Ground-state bootstrap of a soft mode with three components

On the whole of ℝ³, with ħ = 1, H = ½(p_x² + p_y² + p_z²) + V and
  V = 0.5(x² + y² + z²) + (x² + y² + z²)² + 0.5(x²y² + x²z² + y²z²) + (xy + yz + xz) − xyz.
Bound the ground energy E₀ on both sides.

Bounds, including derived ones, are rounded outwards (lower ones down, upper ones up). Widths, growth factors and percentages come from the printed numbers, and keep two significant digits.

Expanded, V = x⁴ + 2.5x²y² + 2.5x²z² + y⁴ + 2.5y²z² + z⁴ − xyz + 0.5x² + xy + xz + 0.5y² + yz + 0.5z². The ground state is invariant under (y, z) → (z, y) and (x, y) → (y, x). The partial derivatives of V are
  V_x = 4x³ + 5xy² + 5xz² − yz + x + y + z
  V_y = 5x²y + 4y³ + 5yz² − xz + x + y + z
  V_z = 5x²z + 5y²z + 4z³ − xy + x + y + z
Stationarity, ⟨[H, O]⟩ = 0, gives
  O = xp_x: ⟨p_x²⟩ = 4⟨x⁴⟩ + 5⟨x²y²⟩ + 5⟨x²z²⟩ − ⟨xyz⟩ + ⟨x²⟩ + ⟨xy⟩ + ⟨xz⟩
  O = p_x: 4⟨x³⟩ + 5⟨xy²⟩ + 5⟨xz²⟩ − ⟨yz⟩ + ⟨x⟩ + ⟨y⟩ + ⟨z⟩ = 0
So E₀ = ⟨ε⟩, with ε = 3x⁴ + 7.5x²y² + 7.5x²z² + 3y⁴ + 7.5y²z² + 3z⁴ − 2.5xyz + x² + 2xy + 2xz + y² + 2yz + z².

Every state has ⟨O†O⟩ ≥ 0, and the ground state also has ⟨O†[H, O]⟩ ≥ 0, as O cannot lower its energy. For O = ∂_x + W, with a polynomial W, these are ⟨P⟩ ≥ 0 and ⟨N⟩ ≥ 0, where
  P = xV_x + W² − W_x, N = ½V_xx − 2WV_x + 0.5|∇W|², and likewise in the other variables.

From below:
  O = ∂_x + 2x + 0.2y + 0.2z − 0.2yz: P₁ = 4x⁴ + 5x²y² + 5x²z² + 0.04y²z² − 1.8xyz − 0.08y²z − 0.08yz² + 5x² + 1.8xy + 1.8xz + 0.04y² + 0.08yz + 0.04z² − 2
  O = ∂_y + 0.2x + 2y + 0.2z − 0.2xz: P₂ = 5x²y² + 0.04x²z² + 4y⁴ + 5y²z² − 0.08x²z − 1.8xyz − 0.08xz² + 0.04x² + 1.8xy + 0.08xz + 5y² + 1.8yz + 0.04z² − 2
  O = ∂_z + 0.2x + 0.2y + 2z − 0.2xy: P₃ = 0.04x²y² + 5x²z² + 5y²z² + 4z⁴ − 0.08x²y − 0.08xy² − 1.8xyz + 0.04x² + 0.08xy + 1.8xz + 0.04y² + 1.8yz + 5z² − 2
  ε − 0.5P₁ − 0.5P₂ − 0.5P₃ = x⁴ + 2.48x²y² + 2.48x²z² + y⁴ + 2.48y²z² + z⁴ + 0.04x²y + 0.04x²z + 0.04xy² + 0.2xyz + 0.04xz² + 0.04y²z + 0.04yz² − 1.54x² + 0.16xy + 0.16xz − 1.54y² + 0.16yz − 1.54z² + 3
This is 2.36 plus a sum of squares, whose exact Gram matrix has size 9.
Hence E₀ ≥ 2.36.

From above:
  O = ∂_x + 2.8x: N₄ = −22.4x⁴ − 28x²y² − 28x²z² + 5.6xyz + 0.4x² − 5.6xy − 5.6xz + 2.5y² + 2.5z² + 4.42
  O = ∂_y + 2.8y: N₅ = −28x²y² − 22.4y⁴ − 28y²z² + 5.6xyz + 2.5x² − 5.6xy + 0.4y² − 5.6yz + 2.5z² + 4.42
  O = ∂_z + 2.8z: N₆ = −28x²z² − 28y²z² − 22.4z⁴ + 5.6xyz + 2.5x² − 5.6xz + 2.5y² − 5.6yz + 0.4z² + 4.42
  −ε − 0.18N₄ − 0.18N₅ − 0.18N₆ = 1.032x⁴ + 2.58x²y² + 2.58x²z² + 1.032y⁴ + 2.58y²z² + 1.032z⁴ − 0.524xyz − 1.972x² + 0.016xy + 0.016xz − 1.972y² + 0.016yz − 1.972z² − 2.3868
This is −3.37 plus a sum of squares, whose exact Gram matrix has size 10.
Hence E₀ ≤ 3.37.

Give weight 1 to x, y and z and weight 2 to each momentum. Both conditions, for all O up to a total weight, and stationarity, for products of two such O, form a semidefinite program in the moments. Its least and greatest ⟨H⟩ bound E₀, and its duals are checked exactly. The width between the bounds is relative to the zero-point energy, E₀ − min V ≈ 2.78.

constraints | free moments | lower | upper | width | seconds
⟨V⟩ with position moments only | 10 | −0.0001 | none | — | 0.03
weight 2, without ⟨O†[H, O]⟩ ≥ 0 | 9 | 2.39 | none | — | 0.03
weight 2 (13 operators) | 13 | 2.39 | 3.33 | 0.34 | 0.07
weight 3 (32 operators) | 34 | 2.7763 | 2.822 | 0.016 | 0.3
weight 4 (71 operators) | 62 | 2.779007 | 2.77945 | 1.6×10⁻⁴ | 2
weight 5 (140 operators) | 118 | 2.77902027 | 2.77902065 | 1.4×10⁻⁷ | 20

Trial states give E₀ ≤ 2.817 (Hartree product) and E₀ ≤ 2.77902029 (24 oscillator states a variable). The bootstrap's upper bound passes the first at weight 4.

With constraints left out at weight 4, each bound's distance from the opposite end of the best interval, [2.77902027, 2.77902029], grows by the factor in brackets:

restriction | lower | upper
momenta appear in no product | 2.768 (×830) | 3.28 (×1200)
no product of two momenta | 2.778923 (×7.3) | 2.77951 (×1.1)
no O above weight 2 mixes variables | 2.683 (×7200) | 2.97 (×440)
no O above weight 2 mixes three variables | 2.779005 (×1.2) | 2.77975 (×1.7)
⟨O†O⟩ only without momenta | 2.62 (×12000) | 2.820 (×95)

The same constraints bound other means. The further columns are uncertified.

mean of | certified at weight 4 | a loose optimum at weight 2, without ⟨O†[H, O]⟩ ≥ 0 | Hartree product state
x | [−0.001901, −0.001852] | −0.0032 | 0 within 10⁻⁴
x² | [0.21812, 0.21829] | 0.26 | 0.21
xy | [−0.01615, −0.01605] | −0.026 | 0 within 10⁻⁴
x⁴ | [0.13511, 0.13529] | 0.20 | 0.13
p_x² | [1.17336, 1.17358] | 1.00 | 1.18

The covariance of x and y is in [−0.01616, −0.01605], so they are anticorrelated. The variance of x is at least 0.218, so the dipole sum rule makes its polarizability at least 4 × 0.218² ≥ 0.190. A Gaussian with variances 0.21, 0.21 and 0.21 gives E₀ ≤ 2.8284, above the best upper bound by 1.8% of the zero-point energy.